Casimir inequalities for the spin-½ Heisenberg chain of linked three-pointed stars

Each cell n ∈ ℤ has spins aₙ, bₙ, cₙ and dₙ of length ½ (ħ = 1), and

H = Σₙ [aₙ·bₙ + bₙ·cₙ + bₙ·dₙ + dₙ·aₙ₊₁].

Bound the ground-state energy per cell, e, in exact rationals by adding angular momenta.

Bounds and percentage ranges are rounded outwards (lower ends down, upper ends up). The gap and percentages come from the printed bounds.

Averaged over n, let x = ⟨aₙ·bₙ + bₙ·dₙ⟩/2, y = ⟨bₙ·cₙ⟩ and z = ⟨dₙ·aₙ₊₁⟩, so that e = 2x + y + z. A block here is two groups of spins, with one coupling inside each and one between them. The pairs in a group of total length A add up to [A(A + 1) − Σs(s + 1)]/2, and groups of lengths A ≥ B have a scalar product in [−B(A + 1), AB]. A block's lowest level, averaged over its images under the lattice's symmetries, is a linear inequality on the means, and a linear program combines these.

Single bonds give x ≥ −3/4, y ≥ −3/4 and z ≥ −3/4, so e ≥ −3/2 − 3/4 − 3/4 = −3.

Blocks of three spins:
- b₁·(a₁ + c₁) ≥ −½×(1 + 1), so x + y ≥ −1 (the last optimum had −3/2).
- a₂·(d₁ + b₂) ≥ −½×(1 + 1), so x + z ≥ −1 (was −3/2).
Then e = (x + y) + (x + z) ≥ −1 − 1 = −2. An optimal point is x = −1/4, y = −3/4, z = −3/4. Such blocks of four, five or six gain nothing in x, y and z alone.

All two-group blocks of up to six among seven consecutive spins (ordered a₁, b₁, c₁, d₁, a₂, …), with 16 unknowns, stay at −2.

From above, take products of blocks in which two groups at full length are coupled to their least total spin. The projection theorem gives the moments, and a bond between blocks has their product. Periods of 1 and 2 cells were searched.
- Single spins, repeated every two cells: point a₁, c₁, d₁, b₂ up and b₁, a₂, c₂, d₂ down. Then x = −1/4, y = −1/4 and z = −1/4, so e ≤ −1.
- Pairs, repeated every cell: couple b₁ with c₁ to a singlet, so that ⟨b₁·c₁⟩ = −3/4; likewise d₁ with a₂. Then x = 0, y = −3/4 and z = −3/4, so e ≤ −3/2 = −1.5.
- Up to five spins: nothing lower was found.

Numerically, locally translation-invariant density matrices on 11 spins certify e ≥ −1.7367 (1 s for the best cluster tried), and a matrix-product state of bond dimension 32 certifies e ≤ −1.73489 (0.8 s). The gap between the rational bounds −2 and −3/2 is 0.500, about 29% of |e| ≈ 1.73489. By the numerical bounds, the rational lower bound's own error is 52 to 54% of that gap.

The matrix-product state has x = −0.254, y = −0.608 and z = −0.618 (uncertified). Its excess over −2 is the sum of each inequality's slack times its multiplier:

inequality | slack | multiplier | product
x + y ≥ −1 | 0.138 | 1 | 0.138
x + z ≥ −1 | 0.128 | 1 | 0.128

These products, from the rounded means, add up to 0.266.